Weighted Anderson clusters for a spin-½ Heisenberg strip with three sites, one triangle and two squares per cell

Each cell n ∈ ℤ has spins aₙ, bₙ and cₙ of length ½ (ħ = 1), and

H = Σₙ [−0.5 (aₙ·bₙ + bₙ·cₙ) + aₙ·cₙ + aₙ·aₙ₊₁ + bₙ·bₙ₊₁ + cₙ·aₙ₊₂].

Bound the ground-state energy per cell, e, by sharing each coupling among its copies in a finite cluster, equally and then optimally.

Gaps come from the printed, rounded bounds.

If the translates of K add up to H, then e is at least K's lowest level. All bounds are verified and rounded outwards. On the consecutive sites c₁, a₂, b₂, c₂, a₃, b₃ (written c₁…b₃), equal shares give

K = −(1/4) (a₂·b₂ + a₃·b₃) + a₂·c₂ + a₂·a₃ − (1/2) b₂·c₂ + b₂·b₃ + c₁·a₃.

The sectors of K begin at −2.3751 for total spin 0 (5 multiplets), −1.747 for 1 (9), −0.843 for 2 (5) and 0.75 for 3 (1). So e ≥ −2.376.

On c₁…c₃, equal shares give

K = −(1/4) (a₂·b₂ + a₃·b₃ + b₂·c₂ + b₃·c₃) + (1/2) (a₂·c₂ + a₃·c₃) + a₂·a₃ + b₂·b₃ + c₁·a₃.

The sectors of K begin at −2.108 for total spin ½ (14 multiplets), −1.781 for 3/2 (14), −0.901 for 5/2 (6) and 0.75 for 7/2 (1). So e ≥ −2.108.

The lowest multiplet has ⟨a₂·b₂⟩ = 0.009 and ⟨a₃·b₃⟩ = 0.020; ⟨a₂·c₂⟩ = −0.61 and ⟨a₃·c₃⟩ = −0.23; ⟨b₂·c₂⟩ = 0.011 and ⟨b₃·c₃⟩ = 0.055. To first order, moving part of a positive coupling to a copy with a higher mean, or of a negative coupling to a copy with a lower mean, raises the level, though the joint optimum need not follow this for every copy. Optimizing and rounding gives

K = −0.2 a₂·b₂ − 0.3 a₃·b₃ + a₃·c₃ + a₂·a₃ − 0.2 b₂·c₂ − 0.3 b₃·c₃ + b₂·b₃ + c₁·a₃.

The sectors of K begin at −2.016 for total spin ½, −2.0214 for 3/2, −1.124 for 5/2 and 0.75 for 7/2. So e ≥ −2.022. This cluster's −2.016 in the table below uses the shares before rounding.

Matrix-product states of bond dimension χ give e ≤ −1.221 (χ = 2), −1.411 (χ = 4), −1.515 (χ = 8), −1.533 (χ = 16), −1.544 (χ = 32) and −1.546 (χ = 48). For 12 of the 24 clusters tried, picked by their results, the table has the lower bound with equal shares, that level's total spin, and the bound with optimized shares. A gap is the distance to −1.546 as a fraction of |e| ≈ 1.546.

cluster | spins | states | equal shares | total spin | gap | optimized | gap | time
c₁…b₃ | 6 | 64 | −2.376 | 0 | 54% | −2.369 | 53% | 0.01 s
c₁…c₃ | 7 | 128 | −2.108 | ½ | 36% | −2.016 | 30% | 0.03 s
b₁…c₃ | 8 | 256 | −1.879 | 1 | 22% | −1.789 | 16% | 0.05 s
c₁…b₄ | 9 | 512 | −1.737 | 3/2 | 12% | −1.690 | 9.3% | 0.06 s
a₁…a₄ | 10 | 1024 | −1.803 | 1 | 17% | −1.684 | 8.9% | 0.2 s
a₁…b₄ | 11 | 2048 | −1.829 | ½ | 18% | −1.680 | 8.7% | 0.6 s
a₁…c₄ | 12 | 4096 | −1.807 | 0 | 17% | −1.676 | 8.4% | 2 s
b₁…a₅ | 12 | 4096 | −1.788 | 0 | 16% | −1.679 | 8.6% | 2 s
c₁…b₅ | 12 | 4096 | −1.787 | 0 | 16% | −1.679 | 8.6% | 3 s
c₁…c₅ | 13 | 8192 | −1.730 | ½ | 12% | −1.659 | 7.3% | 1 s
a₁…b₅ | 14 | 16384 | −1.734 | 0 | 12% | −1.628 | 5.3% | 3 s
c₁…a₆ | 14 | 16384 | −1.718 | 1 | 11% | −1.638 | 6.0% | 5 s

So −1.628 ≤ e ≤ −1.546. The lower bound comes from the row a₁…b₅, by a separate certificate that is not printed. Optimized, c₁…b₄ already beats the −1.718 of 14 spins with equal shares. On a₁…b₄ optimizing gains 0.149. With the rest kept equal, reweighting aₙ·bₙ and bₙ·cₙ alone recovers 1% of the unrounded gain; aₙ·cₙ, aₙ·aₙ₊₁, bₙ·bₙ₊₁ and cₙ·aₙ₊₂ alone, 96% (separate gains need not add up).

On a₁…b₅, the rounded shares below, listed from left to right, prove e ≥ −1.629. This cluster's −1.628 in the table above uses the shares before rounding. At the optimum, some state of the lowest level gives all copies of a term one mean. The means are uncertified.

term | copies' means at equal shares | new shares | common mean at the optimum | trial state
aₙ·bₙ | −0.03, −0.003, −0.04, −0.03, −0.003 | −0.05, −0.09, −0.2, −0.13, −0.03 | 0.006 | −0.010
aₙ·cₙ | −0.49, −0.33, −0.24, −0.29 | 0.12, 0.06, 0.53, 0.29 | −0.403 | −0.378
aₙ·aₙ₊₁ | −0.47, −0.37, −0.28, −0.26 | −0.01, 0.3, 0.53, 0.18 | −0.300 | −0.298
bₙ·cₙ | 0.06, 0.10, 0.08, 0.19 | −0.09, −0.11, −0.2, −0.1 | 0.055 | 0.077
bₙ·bₙ₊₁ | −0.57, −0.39, −0.37, −0.58 | 0.17, 0.34, 0.33, 0.16 | −0.462 | −0.436
cₙ·aₙ₊₂ | −0.45, −0.50, −0.64 | 0.57, 0.33, 0.1 | −0.432 | −0.401

Periodic rings have the uncertified energies per cell −1.0866 for 3 cells (above [−1.628, −1.546]), −1.6724 for 4 (below) and −1.4068 for 5 (above).

With coupling J on aₙ·cₙ, aₙ·aₙ₊₁, bₙ·bₙ₊₁ and cₙ·aₙ₊₂, the cluster c₁…c₃ has these rounded best shares. The upper bounds use χ ≤ 16.

J | equal-share bound | shares of aₙ·bₙ | aₙ·cₙ | bₙ·cₙ | e ≥ | e ≤
0.25 | −0.568 | −0.15, −0.35 | 0.05, 0.2 | −0.15, −0.35 | −0.562 | −0.438
0.5 | −1.071 | −0.16, −0.34 | 0.02, 0.48 | −0.18, −0.32 | −1.031 | −0.789
1.5 | −3.152 | −0.25, −0.25 | 0, 1.5 | −0.25, −0.25 | −3.019 | −2.285
2 | −4.198 | −0.25, −0.25 | 0, 2 | −0.25, −0.25 | −4.015 | −3.039